The three lowest ³Pᵉ levels of Li⁺, with all forces screened at κ = 0.015

Two electrons move in continuous space around a fixed nucleus of charge 3. In atomic units,
H = p₁²/2 + p₂²/2 − 3exp(−0.015r₁)/r₁ − 3exp(−0.015r₂)/r₂ + exp(−0.015r₁₂)/r₁₂.
The ³Pᵉ sector has L = 1, even parity and antisymmetry in the positions of 1 and 2. It has no s orbitals, so its continuum starts at E∞, the screened 2p energy of Li²⁺. Enclose its lowest levels E₁ ≤ E₂ ≤ E₃, relative to the binding energies Bₖ = E∞ − Eₖ, taking the bound on E₄ from a homotopy.

Bounds and the final ranges are rounded outwards (lower ends down, upper ends up), but Ritz values along the path to the nearest. Gaps, shortfalls and margins come from the printed numbers, unless stated otherwise.

The start. Dropping exp(−0.015r₁₂)/r₁₂ leaves H(0), two electrons in −3exp(−0.015r)/r. Counting nodes in interval arithmetic gives −1.0805570047 ≤ E∞ ≤ −1.0805570046. Every other orbital with l ≥ 1 lies above −0.46, and twice that exceeds E∞, so below E∞ one electron stays in 2p. Screening raises a level by between 0 and 0.045:
orbital | Coulomb | screened ≥ | Coulomb + 0.045
2p | −1.12500 | −1.08056 | −1.08000
3p | −0.50000 | −0.45638 | −0.45500
4p | −0.28125 | −0.23874 | −0.23625
5p | −0.18000 | −0.13886 | −0.13500
6p | −0.12500 | −0.08546 | −0.08000
7p | −0.09184 | −0.05410 | −0.04684
8p | −0.07031 | −0.03454 | −0.02531
9p | −0.05556 | −0.02188 | −0.01056
10p | −0.04500 | −0.01351 | 0
Adding E∞, the lowest ³Pᵉ levels of H(0) are at least −2.1612 (2p²), −1.5370 (2p3p), −1.3193 (2p4p), −1.2195 (2p5p), −1.1661 (2p6p), −1.1347 (2p7p), −1.1151 (2p8p), −1.1025 (2p9p) and −1.0941 (2p10p).

The homotopy. H(t) = H(0) + t exp(−0.015r₁₂)/r₁₂ increases with t, so a lower bound on a level holds for all later t. Each step picks a t at which level j is still under the known bound ρ on level j + 1, and bounds level j by Temple's inequality, Eⱼ ≥ ⟨H⟩ − σ²/(ρ − ⟨H⟩), for a function of 111 terms with variance σ². It starts from H(0)'s level 7, and rounds each bound down:
t | known | ⟨H(t)⟩ | σ² | new
0.49 | E₇ ≥ −1.1151 | −1.11554 | 2.20e-7 | E₆ ≥ −1.1161
0.94 | E₆ ≥ −1.1161 | −1.11662 | 3.76e-7 | E₅ ≥ −1.1174
1 | E₅ ≥ −1.1174 | −1.13937 | 6.14e-7 | E₄ ≥ −1.1394
So the index falls from 7 to 4, and that level's Ritz value at t = 1 is −1.1394.

The lowest Ritz values along the path, in the homotopy's space of 111 terms:
t | E₁ | E₂ | E₃ | E₄ | E₅
0 | −2.1611 | −1.5369 | −1.3193 | −1.2194 | −1.1660
0.25 | −2.0442 | −1.4706 | −1.2824 | −1.1966 | −1.1510
0.5 | −1.9322 | −1.4090 | −1.2482 | −1.1756 | −1.1373
0.75 | −1.8250 | −1.3522 | −1.2168 | −1.1565 | −1.1250
1 | −1.7226 | −1.3003 | −1.1883 | −1.1394 | −1.1141

Temple and Lehmann. Take the bound on E₄ as ρ = −1.1394. No level lies between E₃ and ρ, so (H − E₃)(H + 1.1394) ≥ 0. Any ψ with ⟨H⟩ < −1.1394 and variance σ² then gives E₃ ≥ ⟨H⟩ − σ²/(−1.1394 − ⟨H⟩). Temple's bound uses the third Rayleigh–Ritz function, and Lehmann's the function that maximizes the right-hand side, among
ψ = AP(Ω) exp(−1.5r₁ − 0.65r₂) + AP(Ω − 2) exp(−2.2r₁ − 2.2r₂) − (1 ↔ 2),
where wⱼ = xⱼ + iyⱼ, A = w₁z₂ − z₁w₂, and each P(n) is any polynomial of degree n in r₁, r₂, r₁₂ (absent for n < 0). The table gives the Ritz upper bound, that function's variance, the two lower bounds, and the gap from Lehmann to Ritz.
Ω | terms | Ritz | σ² | Temple | Lehmann | gap/B₃ | seconds
1 | 4 | −0.61 | 0.426 | – | – | – | 0.1
2 | 11 | −1.175 | 0.01227 | −1.52 | −1.30 | 1.2 | 0.2
3 | 23 | −1.1875 | 8.96e-4 | −1.207 | −1.1934 | 0.055 | 0.5
4 | 42 | −1.18829 | 1.25e-4 | −1.1909 | −1.18884 | 0.0051 | 0.9
5 | 69 | −1.18834165 | 4.62e-6 | −1.188437 | −1.188379 | 3.5e-4 | 2
6 | 106 | −1.188342959 | 4.182e-7 | −1.1883516 | −1.1883460 | 2.8e-5 | 4
7 | 154 | −1.188343020 | 2.81e-8 | −1.18834360 | −1.18834334 | 3.0e-6 | 7
Up to Ω = 1 the Ritz value exceeds −1.1394, so no lower bound is given. At Ω = 3, by the unrounded values, Lehmann gives up about 3.1e-4 in ⟨H⟩ to cut σ² from 8.96e-4 to 2.92e-4. Interval arithmetic certifies −1.18834334 ≤ E₃ ≤ −1.188343020, and the upper bound gives the scale B₃ ≈ 0.1078.

A certificate of 10 terms:
ψ = (1 − 0.684r₂ + 0.0572r₁₂ + 0.148r₂² − 0.0374r₂r₁₂ − 0.0206r₂³ + 0.00406r₂²r₁₂ + 0.00162r₂⁴) A exp(−1.5r₁ − 0.65r₂) + (−0.235r₁r₂ + 0.479r₂r₁₂) A exp(−2.2r₁ − 2.2r₂) − (1 ↔ 2)
has ⟨H⟩ ≈ −1.18761 and σ² ≈ 2.83e-4. Subtracting 2.83e-4/0.04821 gives E₃ ≥ −1.1935, which is 0.048 B₃ short of the upper bound. Refitting without each term in turn, with unrounded coefficients, multiplies the shortfall by 6.1, 5.3, 1.5, 2.9, 1.9, 2.1, 1.9, 3.2, 1.2, 1.8.

Where the slack in E₃ is. By quadrature, each range of the larger distance holds these shares of the Ritz function's probability and variance:
max(r₁, r₂) | probability at Ω = 6 | σ² at Ω = 3 | σ² at Ω = 6
below 0.7 | < 0.1% | 31.6% | 34.8%
0.7 to 3 | 4.1% | 41.2% | 37.8%
3 to 10 | 32.2% | 20.6% | 19.1%
10 to 30 | 63.7% | 6.6% | 8.2%
above 30 | < 0.1% | < 0.1% | 0.1%

Level 2. The lower bound on E₃, rounded down, now serves as ρ = −1.189, with
ψ = AP(Ω) exp(−1.5r₁ − 1.1r₂) + AP(Ω − 2) exp(−2.2r₁ − 2.2r₂) − (1 ↔ 2).
Ω | terms | Ritz | σ² | Temple | Lehmann | gap/B₂ | seconds
1 | 4 | −1.204 | 0.0807 | −6.6 | −1.73 | 2.4 | 0.09
2 | 11 | −1.291 | 0.0125 | −1.42 | −1.320 | 0.13 | 0.3
3 | 23 | −1.2993 | 0.00190 | −1.317 | −1.3015 | 0.010 | 0.5
4 | 42 | −1.30028 | 1.90e-4 | −1.3020 | −1.30042 | 6.4e-4 | 1
5 | 69 | −1.3003413 | 1.38e-5 | −1.30047 | −1.3003508 | 4.3e-5 | 2
6 | 106 | −1.30034486 | 8.27e-7 | −1.3003523 | −1.30034562 | 3.5e-6 | 4
7 | 154 | −1.300345024 | 4.44e-8 | −1.30034543 | −1.300345119 | 4.3e-7 | 7
At Ω = 2, by the unrounded values, Lehmann gives up about 0.0050 in ⟨H⟩ to cut σ² from 0.0125 to 0.00324. So −1.300345119 ≤ E₂ ≤ −1.300345024, and the upper bound gives the scale B₂ ≈ 0.2198.

A certificate of 9 terms:
ψ = (r₂ − 0.14r₁ + 0.29r₁₂ − 0.48r₂² − 0.12r₂r₁₂ + 0.083r₂³ − 0.015r₂⁴) A exp(−1.5r₁ − 1.1r₂) + (1.3 + 1.5r₂) A exp(−2.2r₁ − 2.2r₂) − (1 ↔ 2)
has ⟨H⟩ ≈ −1.29947 and σ² ≈ 4.81e-4. Subtracting 4.81e-4/0.11047 gives E₂ ≥ −1.3039, which is 0.016 B₂ short of the upper bound. Refitted without each term in turn, the shortfall grows by factors of 6.5, 2.2, 11, 4.1, 7.4, 1.9, 3.5, 7.6, 2.5.

What mattered for E₂. With the space at Ω = 6 restricted in one way at a time, the unrounded bounds lie this far from the unrounded Ritz value at Ω = 7, in units of B₂:
restriction | terms | Ritz above | Lehmann below
full space | 106 | 7.2e-7 | 2.7e-6
without exp(−2.2r₁ − 2.2r₂) | 84 | 3.6e-6 | 4.6e-5
no r₁₂ in P | 37 | 0.0086 | 0.048
even powers of r₁₂ in P | 64 | 1.5e-4 | 0.015
P linear in r₁₂ | 64 | 3.6e-5 | 0.0019
P quadratic in r₁₂ | 83 | 1.2e-6 | 5.5e-5

Level 1. The lower bound on E₂, rounded down, now serves as ρ = −1.301, with
ψ = AP(Ω) exp(−1.5r₁ − 1.5r₂) + AP(Ω − 2) exp(−3.3r₁ − 3.3r₂) − (1 ↔ 2).
Ω | terms | Ritz | σ² | Temple | Lehmann | gap/B₁ | seconds
0 | 1 | −1.68 | 0.0578 | −1.84 | −1.84 | 0.25 | 0.05
1 | 3 | −1.7194 | 0.00696 | −1.737 | −1.7285 | 0.014 | 0.1
2 | 8 | −1.72251 | 4.36e-4 | −1.7236 | −1.72307 | 8.7e-4 | 0.3
3 | 16 | −1.722597 | 5.21e-5 | −1.72273 | −1.722665 | 1.1e-4 | 0.5
5 | 47 | −1.72260558 | 1.30e-6 | −1.7226087 | −1.7226073 | 2.7e-6 | 2
So −1.7226073 ≤ E₁ ≤ −1.72260558, and the upper bound gives the scale B₁ ≈ 0.6420.

A certificate of 8 terms:
ψ = (1 + 0.22r₁₂ + 0.12r₂² − 0.015r₁r₂ − 0.017r₁₂² + 0.0083r₂³ − 0.03r₁r₂² + 0.019r₁r₂r₁₂) A exp(−1.5r₁ − 1.5r₂) − (1 ↔ 2)
has ⟨H⟩ ≈ −1.722543 and σ² ≈ 1.12e-4. Subtracting 1.12e-4/0.421543 gives E₁ ≥ −1.72281, which is 3.2e-4 B₁ short of the upper bound. Refitted without each term in turn, the shortfall grows by factors of 390, 70, 7.8, 1.3, 5.2, 1.3, 5.8, 8.1.

Uncertified moments of three trial functions for E₁, where a cusp is the mean logarithmic slope of ψ/A at contact:
function | Ritz, Ω = 2 | Lehmann, Ω = 2 | Ritz, Ω = 5
⟨r₁⟩ = ⟨r₂⟩ | 1.903 | 1.887 | 1.906
⟨r₁₂⟩ | 2.834 | 2.804 | 2.840
⟨1/r₁₂⟩ | 0.4153 | 0.4190 | 0.4149
cusp in r₁ (Kato's value: −1.5) | −1.515 | −1.510 | −1.493
cusp in r₁₂ (Kato's value: 0.25) | 0.200 | 0.221 | 0.248

What the starting level buys:
start at t = 0 | steps in t | E₄ ≥ | margin over E₃'s upper bound, in B₃
E₄ ≥ −1.2195 | none | −1.2195 | too low
E₅ ≥ −1.1661 | 0.61 | −1.1678 | 0.19
E₆ ≥ −1.1347 | 0.54, 1 | −1.1396 | 0.45
E₇ ≥ −1.1151 | 0.49, 0.94, 1 | −1.1394 | 0.45
E₈ ≥ −1.1025 | 0.45, 0.86, 1, 1 | −1.1394 | 0.45
E₉ ≥ −1.0941 | 0.42, 0.8, 1, 1, 1 | −1.1394 | 0.45

What follows. One unit of energy is about 27.211 eV, and the approximate values come from the lower ends. The last 2 columns show how far each lower bound falls short of the best upper one, divided by that level's scale.
k | Bₖ | ≈ Bₖ in eV | H(0) | Lehmann
1 | 0.64204857 to 0.64205030 | 17.5 | 0.68 | 2.7e-6
2 | 0.219788019 to 0.219788115 | 5.98 | 1.1 | 4.3e-7
3 | 0.107786015 to 0.107786336 | 2.93 | 1.2 | 3.0e-6
The fourth ³Pᵉ level is bound by at most 0.059.